Anticommutation bounds for Ising bonds with mixed axes in a field on a polyhedron of 4 triangles and 8 quadrilaterals

With Pauli matrices X, Y, Z on 12 sites, H is the sum of
XᵢXⱼ on i–j = 1–2, 4–12, 5–8, 7–8, 7–9, 8–9, 9–10, 10–11, 10–12, 11–12
ZᵢZⱼ on i–j = 3–6, 4–5, 7–11
YᵢYⱼ on i–j = 1–4, 1–5, 2–3, 2–6, 3–4, 3–11, 5–6, 6–7, 8–12
−Zᵢ on every site
Bound its lowest eigenvalue E₀.

Bounds, including those on the stars' eigenvalues, are rounded outwards (lower ones down, upper ones up). Percentages come from the printed bounds.

The 34 terms alone give E₀ ≥ −34×1 = −34. If strings P anticommute in pairs, (Σ cP)² = Σ c². Split H into such groups, and add up their minima:
  X₁X₂ + Y₂Y₆ − Z₂ ≥ −√3
  X₄X₁₂ + Y₁Y₄ − Z₄ ≥ −√3
  X₅X₈ + Y₁Y₅ − Z₅ ≥ −√3
  X₇X₈ + Y₆Y₇ − Z₇ ≥ −√3
  X₇X₉ − Z₉ ≥ −√2
  X₈X₉ + Y₈Y₁₂ − Z₈ ≥ −√3
  X₉X₁₀ − Z₁₀ ≥ −√2
  X₁₀X₁₁ − Z₁₁ ≥ −√2
  X₁₀X₁₂ − Z₁₂ ≥ −√2
  X₁₁X₁₂ + Z₇Z₁₁ + Y₃Y₁₁ ≥ −√3
  Z₃Z₆ + Y₂Y₃ ≥ −√2
  Z₄Z₅ + Y₅Y₆ ≥ −√2
  Y₃Y₄ − Z₃ ≥ −√2
  −Z₁ ≥ −1
  −Z₆ ≥ −1
So E₀ ≥ −6×√3 − 7×√2 − 2×1 ≥ −22.292.

Halving some terms between two groups does better:
  0.5X₁X₂ + Y₁Y₄ − Z₁ ≥ −1.5
  0.5X₁X₂ + Y₂Y₆ − Z₂ ≥ −1.5
  X₄X₁₂ + Y₃Y₄ − Z₄ ≥ −√3
  0.5X₅X₈ + Z₄Z₅ + Y₁Y₅ ≥ −1.5
  0.5X₅X₈ + 0.5Y₅Y₆ − Z₅ ≥ −√1.5
  X₇X₈ + 0.5Y₈Y₁₂ − Z₈ ≥ −1.5
  X₇X₉ + Y₆Y₇ − Z₇ ≥ −√3
  X₈X₉ − Z₉ ≥ −√2
  X₉X₁₀ − Z₁₀ ≥ −√2
  X₁₀X₁₁ + 0.5Y₃Y₁₁ − Z₁₁ ≥ −1.5
  X₁₀X₁₂ + 0.5Y₈Y₁₂ − Z₁₂ ≥ −1.5
  X₁₁X₁₂ + Z₇Z₁₁ + 0.5Y₃Y₁₁ ≥ −1.5
  Z₃Z₆ + 0.5Y₂Y₃ ≥ −√1.25
  0.5Y₂Y₃ − Z₃ ≥ −√1.25
  0.5Y₅Y₆ − Z₆ ≥ −√1.25
So E₀ ≥ −7×1.5 − 2×√3 − √1.5 − 2×√2 − 3×√1.25 ≥ −21.372.

Or split H into stars, each with the field on a site and half of each of its bonds. Their lowest eigenvalues are at least −1.501 for {1,2}, −2.122 for {3,6}, −1.871 for {4,5,7,8,11,12} and −1.803 for {9,10}, so E₀ ≥ −22.078.

From above, take a stabilizer state with Z₇ = Z₈ = Z₉ = Z₁₀ = Z₁₂ = +1 and Y₁Y₄ = Y₁Y₅ = Y₂Y₃ = Y₂Y₆ = Y₃Y₄ = Y₃Y₁₁ = −1. Then Y₅Y₆ = Y₁Y₄·Y₁Y₅·Y₂Y₃·Y₂Y₆·Y₃Y₄ = −1. The other 22 terms average 0, as each anticommutes with one of these (X₁X₂ with Y₁Y₄, X₄X₁₂ with Z₁₂, X₅X₈ with Z₈, X₇X₈ with Z₇, X₇X₉ with Z₇, X₈X₉ with Z₈, X₉X₁₀ with Z₉, X₁₀X₁₁ with Z₁₀, …). So E₀ ≤ −12×1 = −12.

A Lanczos vector on 4096 states certifies E₀ ≤ −15.70371. Relative to that upper bound, the groups are 36% off, the stars 41% and the stabilizer state 24%. A moment bound minimizes ⟨H⟩ requiring only ⟨O†O⟩ ≥ 0, for O in the span of 1 and:
  the 36 single Paulis (115 moments after symmetry): E₀ ≥ −19.918, 27% off
  the 34 terms, knowing only which anticommute (Lovász): E₀ ≥ −21.197, 35% off
  the terms, with their true products (275 moments): E₀ ≥ −17.007, 8.3% off
  + all strings on a site or bond (2462 moments, 6 s): E₀ ≥ −15.841, 0.87% off
  + products of touching terms (3481 moments, 15 s): E₀ ≥ −15.761, 0.36% off

Uncertified means of each type of term:
term | Lovász | last relaxation | a ground state
XX | −0.595 | −0.295 | −0.285
ZZ | −0.712 | −0.101 | −0.083
YY | −0.504 | −0.715 | −0.725
Z | 0.715 | 0.506 | 0.506